A strict-correlation bound on the ground state of three electrons hopping on 5 sites of a simple cubic lattice

A finite lattice model has three spin-polarized electrons, at most one per site. The sites are A (0,0,0), B (1,0,0), C (2,0,0), D (1,1,0), E (1,0,1). The softened Coulomb pair energy 200/√(r² + 1) is rounded to w = 141, 115, 89 at squared distances r² = 1, 2, 4. A uniform field, adding 42 per unit of the first coordinate, gives the rounded site energies v = A 0, B 42, C 84, D 42, E 42. With n_i counting the particles on site i, the Hamiltonian is Ĥ = T + Σ v_i n_i + W, where W is the total repulsion and T hops with amplitude −t = −20 along the bonds AB, BC, BD, BE. E₀ is its lowest eigenvalue.

Bounds are rounded outwards (lower ones down, upper ones up). Gaps come from the printed numbers.

The pair energies are
    B   C   D   E
A 141  89 115 115
B     141 141 141
C         115 115
D             115

Upper bounds. Without hopping, the best configuration (list of occupied sites) is ADE, with repulsion 115 + 115 + 115 = 345 and site energy 84, so E₀ ≤ 429. A trial vector from diagonalizing 10 states gives E₀ ≤ 411.2864, with ⟨n⟩ = A 0.97, B 0.20, C 0.07, D 0.87, E 0.87 (rounding makes them total 2.98). Gaps are relative to the 17.7136 that hopping gains.

Lower bounds. For any potential u, Ĥ = (T + Σ (v_i + u_i) n_i) + (W − Σ u_i n_i). The first part describes free fermions, and is at least the sum of its lowest filled levels, which are rounded down here. The second is classical, and is at least its minimum over the 10 configurations.
1. Take u = 0. The filled levels sum to −11.5982 + 19.8362 + 42.0000 = 50.2380. The classical minimum is 319, at ACD (tied with ACE). So E₀ ≥ 369.2380 (gap 237%).
2. Take u = −v, which leaves bare hopping. The filled levels sum to −40.0000 + 0.0000 + 0.0000 = −40.0000. The classical minimum is 345 + 84 = 429, at ADE. So E₀ ≥ 389.0000 (gap 126%).
3. Take the mean field of the trial occupations, Σ_{j≠i} w_ij ⟨n_j⟩, rounded and shifted: u = (0, 157, 80, 13, 13). The filled levels sum to −2.1650 + 49.7962 + 55.0000 = 102.6312. The classical minimum is 371 − 237 = 134, at ABC. So E₀ ≥ 236.6312 (gap 986%).
4. Maximize over u, which is Kohn–Sham theory with the strictly correlated functional, and round: u = (26, 78, 0, 26, 26). The filled levels sum to 20.7377 + 55.5034 + 68.0000 = 144.2411. The classical minimum is 371 − 104 = 267, at ABC (tied with ABD, ABE, ACD, ACE, ADE and BDE). So E₀ ≥ 411.2411 (gap 0.26%).

Before u is rounded, mixtures of the free ground states and of the classical minima share one density, A 0.97, B 0.20, C 0.08, D 0.87, E 0.87 (uncertified; rounding makes them total 2.99). The determinant of the filled levels is itself a trial state, with energy at most 411.3. The gap of 0.0453 has two sources: the trial vector lies 0.0077 above step 4's sum of levels and 0.0376 above its classical minimum. Six of the vector's likeliest configurations are
configuration | repulsion W | Σu | W − Σu above its minimum | probability
ADE | 115 + 115 + 115 = 345 | 78 | 0 | 0.724
ABD | 141 + 115 + 141 = 397 | 130 | 0 | 0.089
ABE | 141 + 115 + 141 = 397 | 130 | 0 | 0.089
ACD | 89 + 115 + 115 = 319 | 52 | 0 | 0.036
ACE | 89 + 115 + 115 = 319 | 52 | 0 | 0.036
BDE | 141 + 141 + 115 = 397 | 130 | 0 | 0.024

Changing the hopping, with u optimized anew and each gap relative to that hopping's gain:
t | E₀ ≥, with u = 0 | E₀ ≥, best u | E₀ ≤ | gap
3 | 398.5 | 428.5576804 | 428.5577294 | 0.011%
8 | 390.4 | 425.85936 | 425.86172 | 0.075%
20 | 369.2 | 411.2411 | 411.2864 | 0.26%
30 | 350.5 | 394.591 | 394.695 | 0.30%
80 | 252.9 | 299.565 | 299.871 | 0.24%
300 | −185.4 | −137.83 | −137.30 | 0.094%